The best order of 6 unequal ions on a ring

6 classical particles move on a circle of radius 1: 2 of kind A (charge q = 3), 3 of kind B (charge q = 4) and 1 of kind C (charge q = 6). A pair at chord distance r adds qq′/r. Find the order in the ground state, and enclose its energy E₀.

Bounds, including the cost of other orders, are rounded outwards (lower ones down, upper ones up), and the closest rival's energy down and its slack up. Percentages come from the printed bounds.

Clusters first. Each pair is best off diametrically opposite, which gives AA 1 × 4.5, AB 6 × 6, AC 2 × 9, BB 3 × 8, BC 3 × 12. So E₀ ≥ 118.5. The sum of a triple's three such pair energies has the minimum (certified as below) AAB 19.019 (×3), AAC 25.733 (×1), ABB 23.051 (×6), ABC 30.938 (×6), BBB 27.713 (×1), BBC 36.823 (×3). Each pair lies in 4 triples, and dividing the total by 4 gives E₀ ≥ 136.22. The 15 clusters of 4, divided by 6, give 150.18. The 6 clusters of 5, divided by 4, give 161.74.

In a fixed cyclic order a pair's angle θ stays between 0 and 2π, and with r = 2 sin(θ/2) its energy has a second derivative of at least (1/8)qq′. Under shifts δ with Σqδ = 0, the pairs' Taylor terms ½ × (1/8)qq′(δ − δ′)² add up to (3/2)Σqδ², as Σq = 24. So trial angles with net torques G (per radian) bound their whole order by E ≥ E_trial − Σ (1/6)G²/q. Take ABBBAC at 0, 55.3, 115.7, 176.1, 231.4, 295.7 degrees. For each later particle, a row gives the distance, the pair energy and the torque on that particle, each calculated from the angles.
A₁ | 0.9281, 12.929106, 12.3393 | 1.6933, 7.086688, 2.227 | 1.9988, 6.003477, 0.1022 | 1.8022, 4.994024, −1.2017 | 1.0643, 16.912918, −13.4547
B₂ | 1.006, 15.903942, 13.6629 | 1.739, 9.200744, 2.6134 | 1.9988, 6.003477, 0.1022 | 1.7285, 13.884473, −4.0405
B₃ | 1.006, 15.903942, 13.6629 | 1.6933, 7.086688, 2.227 | 2, 12, 0
B₄ | 0.9281, 12.929106, 12.3393 | 1.7285, 13.884473, 4.0405
A₅ | 1.0643, 16.912918, 13.4547
particle | G | slack
A₁ | −0.0121 | 8.1×10⁻⁶
B₂ | 0.0013 | 7.0×10⁻⁸
B₃ | 0 | 0
B₄ | −0.0013 | 7.0×10⁻⁸
A₅ | 0.0121 | 8.1×10⁻⁶
C₆ | 0 | 0
The rows' pair energies sum to 47.926213 + 44.992636 + 34.99063 + 26.813579 + 16.912918. The minimum for ABBBAC is therefore in [171.63595, 171.63598].

trial for ABBBAC | lower | upper | gap/E₀
equal spacing | 169.1 | 172.1 | 1.7%
equilibrium rounded to 5° | 171.605 | 171.645 | 0.023%
equilibrium rounded to 1° | 171.596 | 171.643 | 0.027%
equilibrium rounded to 0.1° | 171.635956 | 171.635973 | 9.9×10⁻⁶%
Measured from the final upper bound, the cluster bounds leave 31%, 21%, 13% and 5.8%.

The closest rival, ABBABC, taken at 0, 55.3, 115.5, 170.3, 225.4, 295.6, has the torques 0.0013, −0.0034, −0.0014, −0.0199, 0.0013, 0.022, so it can't go below its energy less its slack, 171.6907 − 0.0001 = 171.6906. Certifying all 6 orders (up to rotation and reflection) at their equilibria, in interval arithmetic, took under 0.01 s.
rank | order | spacings, each to the nearest degree | E, at least
1 | ABBBAC | 55, 60, 60, 55, 64, 64 | 171.635970
2 | ABBABC | 55, 60, 55, 55, 70, 64 | 171.6907
3 | ABABBC | 55, 55, 55, 61, 70, 64 | 171.7022
4 | AABBBC | 50, 55, 60, 61, 70, 64 | 171.7221
5 | ABABCB | 55, 55, 55, 70, 70, 55 | 171.751
6 | AABBCB | 49, 54, 61, 71, 70, 55 | 171.791
The first equilibrium's energy is at most 171.635971. So 171.635970 ≤ E₀ ≤ 171.635971, and the ground state is ABBBAC. Any inequivalent order costs at least 0.054 more, about 0.031% of E₀.